The order of the low levels of two electrons on charges 5/2 and 2 at R = 1 bohr

Two electrons move in the continuum around fixed point charges: X(1) and X(2) are a distance R apart, where R = 1. In atomic units Ĥ = h₁ + h₂ + 1/r₁₂, with h = −∇²/2 − (5/2)/r_X(1) − 2/r_X(2). Energies omit the Coulomb energy among the centres, 5/1 = 5. The point group is C∞v, of whose rotations about the z axis only multiples of 45° are used to sort the states. Levels are numbered 1¹Σ⁺, 2¹Σ⁺, … in each sector. How much of their order can be proved?

Bounds are rounded outwards (lower ones down, upper ones up). Gaps come from the printed numbers.

The states of h below −0.49 are counted by the eigenvalues above 1 of its Birman–Schwinger kernel. Expanding that in 1300 Sturmians, with a bound on the rest, shows that eigenvalue number 31 is at most 0.944, so there are only 30: 10×σ + 6×π + 3×δ + φ. Gaussian orbitals |i⟩ approximate those, and 3×σ + 2×π more allow for correlation. Bounds on their residuals prove h ≥ Σ eᵢ|i⟩⟨i| − 0.49(1 − P), where P projects on all 37. These are the main ones used below, with their radius about the centre of charge, their mean inverse distance from each kind of centre (which shows where they sit) and their e:

orbital | √⟨r²⟩ | ⟨1/r_X(1)⟩ | ⟨1/r_X(2)⟩ | e
1σ | 0.715 | 2.23 | 1.45 | −5.389
2σ | 0.997 | 1.44 | 1.82 | −3.404
1π | 1.47 | 0.85 | 0.81 | −2.120
3σ | 2.03 | 0.73 | 0.62 | −1.781
4σ | 2.6 | 0.55 | 0.60 | −1.289
5σ | 2.3 | 0.58 | 0.59 | −1.215
2π | 2.4 | 0.52 | 0.52 | −1.152
1δ | 2.7 | 0.46 | 0.45 | −1.068
3π | 3.4 | 0.42 | 0.40 | −1.001
6σ | 4.1 | 0.37 | 0.33 | −0.884

Without repulsion a configuration has its bare energy, the sum of its e. A state with an electron outside P is only known to lie above −5.389 − 0.49 = −5.879, a ceiling on every bound from these orbitals. Bazley's projection restores part of the repulsion: by Cauchy–Schwarz, 1/r₁₂ is at least the operator that is (Q r₁₂ Q)⁻¹ on a set Q of configurations and 0 elsewhere, so that replacement lowers every level. Here Q holds all 1369 products, and the true Ĥ in the same space gives upper bounds (24 s). Each gap is relative to the level's distance below the one-electron ion at −5.388.

level | leading configuration (uncertified) | its bare energy | lower | upper | gap
1¹Σ⁺ | (1σ)² 97% | −5.389 − 5.389 = −10.778 | −9.489 | −9.406 | 2.1%
1³Σ⁺ | 1σ 2σ 99% | −5.389 − 3.404 = −8.793 | −7.973 | −7.955 | 0.70%
2¹Σ⁺ | 1σ 2σ 94% | −5.389 − 3.404 = −8.793 | −7.550 | −7.443 | 5.2%
1³Π | 1σ 1π 97% | −5.389 − 2.120 = −7.509 | −6.820 | −6.802 | 1.3%
1¹Π | 1σ 1π 92% | −5.389 − 2.120 = −7.509 | −6.737 | −6.695 | 3.2%
2³Σ⁺ | 1σ 3σ 96% | −5.389 − 1.781 = −7.170 | −6.629 | −6.620 | 0.73%
3¹Σ⁺ | 1σ 3σ 91% | −5.389 − 1.781 = −7.170 | −6.569 | −6.541 | 2.4%
3³Σ⁺ | 1σ 4σ 93% | −5.389 − 1.289 = −6.678 | −6.254 | −6.239 | 1.8%
4¹Σ⁺ | 1σ 4σ 84% | −5.389 − 1.289 = −6.678 | −6.219 | −6.185 | 4.3%
5¹Σ⁺ | 1σ 5σ 84% | −5.389 − 1.215 = −6.604 | −6.132 | −6.110 | 3.0%
4³Σ⁺ | 1σ 5σ 87% | −5.389 − 1.215 = −6.604 | −6.128 | −6.109 | 2.6%
2³Π | 1σ 2π 89% | −5.389 − 1.152 = −6.541 | −6.099 | −6.084 | 2.2%
2¹Π | 1σ 2π 88% | −5.389 − 1.152 = −6.541 | −6.096 | −6.079 | 2.5%
1³Δ | 1σ 1δ 89% | −5.389 − 1.068 = −6.457 | −6.061 | −6.039 | 3.4%
1¹Δ | 1σ 1δ 88% | −5.389 − 1.068 = −6.457 | −6.060 | −6.036 | 3.7%
3³Π | 1σ 3π 86% | −5.389 − 1.001 = −6.390 | −6.038 | −6.026 | 1.9%
3¹Π | 1σ 3π 76% | −5.389 − 1.001 = −6.390 | −6.019 | −5.996 | 3.8%
5³Σ⁺ | 1σ 6σ 87% | −5.389 − 0.884 = −6.273 | −5.977 | −5.966 | 1.9%

The same calculation puts every other level at −5.960 or above, so exactly 5·1 + 4·2 + 5·3 + 4·6 = 52 states lie lower, counting each level's spin and spatial degeneracy. The proved order is 1¹Σ⁺ < 1³Σ⁺ < 2¹Σ⁺ < 1³Π < 1¹Π < 2³Σ⁺ < 3¹Σ⁺ < 3³Σ⁺ < 4¹Σ⁺ < {5¹Σ⁺, 4³Σ⁺} < {2³Π, 2¹Π} < {1³Δ, 1¹Δ, 3³Π} < 3¹Π < 5³Σ⁺, with chains of overlapping enclosures in braces. Within braces, 1³Δ lies below 3³Π.

Separate Temple–Lehmann bounds with correlated Gaussians narrow 1¹Σ⁺ to [−9.41302237, −9.41301304], 1³Σ⁺ to [−7.9568311, −7.9568002] and 1³Π to [−6.805423, −6.805246].

Where one configuration makes up at least half of both a triplet and a singlet of the same symmetry, the best of these enclosures test Hund's rule. The means are those of the pure configuration in each spin:

configuration | levels | ⟨r₁₂⟩ | ⟨1/r₁₂⟩ | singlet − triplet | lower level
1σ 2σ | 1³Σ⁺, 2¹Σ⁺ | 1.34, 0.945 | 0.858, 1.47 | [0.4068002, 0.5138311] | triplet
1σ 1π | 1³Π, 1¹Π | 1.58, 1.43 | 0.744, 0.912 | [0.068246, 0.110423] | triplet
1σ 3σ | 2³Σ⁺, 3¹Σ⁺ | 2.01, 1.97 | 0.581, 0.699 | [0.051, 0.088] | triplet
1σ 4σ | 3³Σ⁺, 4¹Σ⁺ | 2.59, 2.58 | 0.465, 0.527 | [0.020, 0.069] | triplet
1σ 5σ | 4³Σ⁺, 5¹Σ⁺ | 2.21, 2.19 | 0.547, 0.583 | [−0.023, 0.018] | undecided
1σ 2π | 2³Π, 2¹Π | 2.37, 2.36 | 0.502, 0.521 | [−0.012, 0.020] | undecided
1σ 1δ | 1³Δ, 1¹Δ | 2.58, 2.57 | 0.454, 0.461 | [−0.021, 0.025] | undecided
1σ 3π | 3³Π, 3¹Π | 3.22, 3.20 | 0.389, 0.429 | [0.007, 0.042] | triplet